Completing the square for HeH₅⁶⁺ as a centred pentagon

Nucleus 1 (charge 2) is at (0,0,0); nuclei 2–6 (charge 1) are at height z = 0, 1.5 from the z axis, at azimuths 0°, 72°, …, 288°. They are held fixed. An electron in ℝ³, at distances r₁, …, r₆ from them, has H = −½Δ − 2/r₁ − 1/r₂ − … − 1/r₆ in atomic units. We bound its ground energy E from below by an inequality that holds point by point.

Bounds are rounded outwards (lower ones down, upper ones up). Gaps, and the percentages of them closed, come from the printed numbers.

For any real vector field F, ‖∇ψ + Fψ‖² ≥ 0 shows that E is at least the infimum of W = V + ½div F − ½|F|², V being H's potential. With unit vectors uᵢ pointing away from the nuclei, div uᵢ = 2/rᵢ. So F = 2u₁ + u₂ + u₃ + u₄ + u₅ + u₆ cancels V exactly, but reaches |F| = 7 far away and proves only E ≥ −24.5.

The point group D₅h makes the sites within {2–6} equivalent. The distances are
site | to 1 | to 2 | to 3 | to 4 | to 5 | to 6
1 | 0 | 1.5 | 1.5 | 1.5 | 1.5 | 1.5
2 | 1.5 | 0 | 1.76 | 2.85 | 2.85 | 1.76

Keep those cusps but let F = Σ fᵢuᵢ weaken with tᵢ = rᵢ/(rᵢ + 1.5). Then V + ½div F = Σ [(fᵢ − Zᵢ)/rᵢ + ½uᵢ·∇fᵢ], Zᵢ being the charges. Tuning the coefficients, and then searching among round ones nearby, gives
f₁ = 2 − 1.2t₁ + 3.4t₁² + 3.5t₁(t₂+t₃+t₄+t₅+t₆),
f₂ = 1 − 3.1t₂ − 5.7t₂² + 2.1t₂t₁ + 1.8t₂(t₃+t₆) − 0.8t₂(t₄+t₅),
and the others by symmetry. Far away every t is 1, so Σ fᵢ = 21.7 + 5×(−3.7) = 3.2 and W = −5.12. At some nearer points, in floating point, with W from the two rounded columns before it:
point | all tᵢ | all fᵢ | V + ½div F | ½F² | W
midway 1–2 | 0.33 0.33 0.49 0.59 0.59 0.49 | 4.89 −0.16 −1.17 −1.64 −1.64 −1.17 | −3.893 | 1.282 | −5.175
midway 2–3 | 0.45 0.37 0.37 0.59 0.64 0.59 | 6.17 −0.30 −0.30 −1.68 −1.76 −1.68 | −3.710 | 1.734 | −5.444
midway 2–4 | 0.24 0.49 0.41 0.49 0.56 0.56 | 3.97 −1.18 −0.66 −1.18 −1.58 −1.58 | −3.684 | 1.694 | −5.378
1.5 beyond 2, seen from the centroid | 0.67 0.50 0.66 0.74 0.74 0.66 | 10.42 −0.68 −1.87 −2.21 −2.21 −1.87 | −1.808 | 2.307 | −4.115
At a nucleus W stays finite, but can depend on the direction of approach: −5.45 at 1 and −4.45 ± 0.70 at 2. The lowest value that a search finds is −5.454, at the distances 1.4, 0.89, 2.3, 2.9, 2.3, 0.89 from the nuclei. Points prove nothing between them, so interval arithmetic covers space, up to symmetry, with about 300000 boxes, and proves W ≥ −5.46 in all of them and beyond. Hence E ≥ −5.46.

W is concave in the coefficients, so tuning them is a convex problem. The proved floors below come from unrounded coefficients, tuned with a penalty on their size and a margin far away to spare boxes; the last column is the optimum without those, on sample points and uncertified. If ten million boxes give no proof, the penalty is raised, and the table counts only the last try. Gaps are measured from the top of −5.3373 ≤ E ≤ −5.3317, which 20 Sturmian shells give in 1.5 s.
terms in fᵢ | coefficients | E ≥ | gap/(−E) | boxes | time | optimum
tᵢ | 2 | −6.86 | 29% | 2000 | 0.9 s | −6.83
up to tᵢ² | 4 | −6.49 | 22% | 3000 | 0.5 s | −6.45
up to tᵢ⁴ | 8 | −5.59 | 4.8% | 900000 | 2.8 s | −5.54
up to tᵢ², tᵢtⱼ | 8 | −5.404 | 1.4% | 2000000 | 17 s | −5.401
up to tᵢ³, tᵢtⱼ | 10 | −5.393 | 1.1% | 2000000 | 17 s | −5.388
up to tᵢ⁴, tᵢtⱼ, tᵢ²tⱼ, tᵢtⱼ² | 20 | −5.347 | 0.29% | 7000000 | 54 s | −5.339

From the optimum −6.45, two more powers of tᵢ close 81% of the gap, and the products tᵢtⱼ instead close 94%. Leaving out one product and its symmetric partners lowers the optimum −5.401 to −5.528 for t₁t₂ (1.5 apart), −5.420 for t₂t₃ (1.76 apart) and −5.419 for t₂t₄ (2.85 apart).